Sharing the kinetic energy among the terms of the potential 0.5r + r^(3/2) + 10r³ + r⁶ in four dimensions

In the continuum in four dimensions, H = −∇² + V(r) (ħ = 1, mass ½), with V(r) = 0.5r + r^(3/2) + 10r³ + r⁶. Bound the lowest level E for ℓ = 0, ℓ = 2 and ℓ = 4 by splitting H into four one-term problems. Errors, in brackets, are relative to the kinetic energy.

Bounds are rounded outwards (lower ones down, upper ones up), and the scaled levels ε are rounded down. Errors come from the printed numbers.

Give each term a share x of T = −∇². The lowest level of a sum is at least the sum of the lowest levels, which by scaling are 0.5^(2/3) x^(1/3) ε for 0.5r, x^(3/7) ε for r^(3/2), 10^(2/5) x^(3/5) ε for 10r³ and x^(3/4) ε for r⁶. Each ε is the level for coefficients of unit size. It depends on λ, where the centrifugal term is (λ² − ¼)/r². Validated node counts bound ε from below. The best shares make ⟨T⟩ equal in the pieces' own ground states. Next, λ²/r² can have its own shares y, so that a piece's kinetic part is proportional to x(−d²/dr² − 1/(4r²)) + yλ²/r², and its own λ is λ√(y/x). The best y make the pieces agree on ⟨1/r²⟩ too. Moments are uncertified, as is a piece's slack, which is its energy in the true state minus its lowest level. Errors are measured from the middle of the true level's interval.

For ℓ = 0, λ = 1, and the true level has 13.37433 < E < 13.37434, ⟨T⟩ ≈ 7.93 and ⟨1/r²⟩ ≈ 3.76. With ε = 2.87209, 3.49335, 4.78991 and 6.29849, equal shares give 1.140 + 1.928 + 5.237 + 2.227, or E ≥ 10.53 (36%), and ⟨T⟩ ≈ 1.52, 3.31, 12.6 and 6.68. Shares 0.0211, 0.0544, 0.7965 and 0.128 give 0.5000 + 1.0031 + 10.4964 + 1.3479, or E ≥ 13.347 (0.34%), with ⟨T⟩ ≈ 7.90, 7.90, 7.91 and 7.90, and ⟨1/r²⟩ ≈ 4.20, 4.06, 3.78 and 3.46. With both kinds of share:
term | x | y | own λ | ε | level | ⟨1/r²⟩ | share of slack
0.5r | 0.017 | 0.0261 | 1.2391 | 3.11069 | 0.5039 | 3.76 | 11%
r^(3/2) | 0.046 | 0.0634 | 1.1740 | 3.75971 | 1.0047 | 3.77 | 16%
10r³ | 0.787 | 0.8005 | 1.0085 | 4.81337 | 10.4721 | 3.76 | 8%
r⁶ | 0.15 | 0.11 | 0.85635 | 5.71331 | 1.3771 | 3.77 | 65%
This sums to E ≥ 13.357 (0.22%), so y removes 37% of the error. The radial function exp(−½(r/b)²) has ⟨H⟩ ≈ 2/b² + 0.66467b + 1.60836b^(3/2) + 33.2335b³ + 24b⁶. At b = 0.501 that is 7.9681 + 0.3330 + 0.5703 + 4.1792 + 0.3795, so E ≤ 13.431 (0.71%). The radial function exp(−½(r/b)^2.3) has ⟨H⟩ ≈ 2.567087/b² + 0.592647b + 1.347495b^(3/2) + 22.72056b³ + 10.3021b⁶. At b = 0.569 that is 7.92896 + 0.33722 + 0.57836 + 4.18558 + 0.34962, so E ≤ 13.3798 (0.069%).

For ℓ = 2, λ = 3, and the true level has 29.69679 < E < 29.69680, ⟨T⟩ ≈ 18.1 and ⟨1/r²⟩ ≈ 1.46. With ε = 4.65816, 6.4089, 10.6924 and 16.0508, equal shares give 1.85 + 3.54 + 11.69 + 5.67, or E ≥ 22.7 (39%), and ⟨T⟩ ≈ 2.46, 6.07, 28.1 and 17.0. Shares 0.0126, 0.0371, 0.7523 and 0.198 give 0.6828 + 1.5619 + 22.6417 + 4.7643, or E ≥ 29.650 (0.26%), with ⟨T⟩ ≈ 18.1, 18.0, 18.1 and 18.0, and ⟨1/r²⟩ ≈ 1.55, 1.53, 1.47 and 1.39. With both kinds of share:
term | x | y | own λ | ε | level | ⟨1/r²⟩
0.5r | 0.0084 | 0.0143 | 3.9143 | 5.36513 | 0.6870 | 1.46
r^(3/2) | 0.028 | 0.0408 | 3.6214 | 7.26612 | 1.5696 | 1.45
10r³ | 0.7136 | 0.7629 | 3.1019 | 11.0117 | 22.5906 | 1.46
r⁶ | 0.25 | 0.182 | 2.5597 | 13.6676 | 4.8322 | 1.46
This sums to E ≥ 29.679 (0.098%), so y removes 62% of the error. The radial function r² exp(−½(r/b)^2.3) has ⟨H⟩ ≈ 5.521286/b² + 0.829773b + 2.18347b^(3/2) + 53.5956b³ + 42.9253b⁶. At b = 0.552 that is 18.12016 + 0.45803 + 0.89548 + 9.01460 + 1.21436, so E ≤ 29.7027 (0.033%).

For ℓ = 4, λ = 5, and the true level has 48.14194 < E < 48.14195, ⟨T⟩ ≈ 29.9 and ⟨1/r²⟩ ≈ 0.968. With ε = 6.14867, 9.1124, 17.2122 and 28.3157, equal shares give 2.44 + 5.03 + 18.82 + 10.01, or E ≥ 36.3 (40%), and ⟨T⟩ ≈ 3.25, 8.62, 45.2 and 30.0. Shares 0.00901, 0.0285, 0.70549 and 0.257 give 0.8060 + 1.9835 + 35.0696 + 10.2206, or E ≥ 48.079 (0.21%), with ⟨T⟩ ≈ 29.8, 29.8, 29.8 and 29.8, and ⟨1/r²⟩ ≈ 1.02, 1.00, 0.976 and 0.938. With both kinds of share:
term | x | y | own λ | ε | level | ⟨1/r²⟩
0.5r | 0.0055 | 0.00987 | 6.6980 | 7.28352 | 0.8099 | 0.968
r^(3/2) | 0.02 | 0.0306 | 6.1847 | 10.6499 | 1.9917 | 0.969
10r³ | 0.6445 | 0.71653 | 5.2720 | 18.1359 | 35.0004 | 0.969
r⁶ | 0.33 | 0.243 | 4.2906 | 23.7098 | 10.3232 | 0.969
This sums to E ≥ 48.125 (0.057%), so y removes 73% of the error. The radial function r⁴ exp(−½(r/b)^2.4) has ⟨H⟩ ≈ 9.59198/b² + 0.954136b + 2.67164b^(3/2) + 77.0254b³ + 77.9689b⁶. At b = 0.567 that is 29.83611 + 0.54100 + 1.14065 + 14.04052 + 2.59072, so E ≤ 48.1490 (0.024%).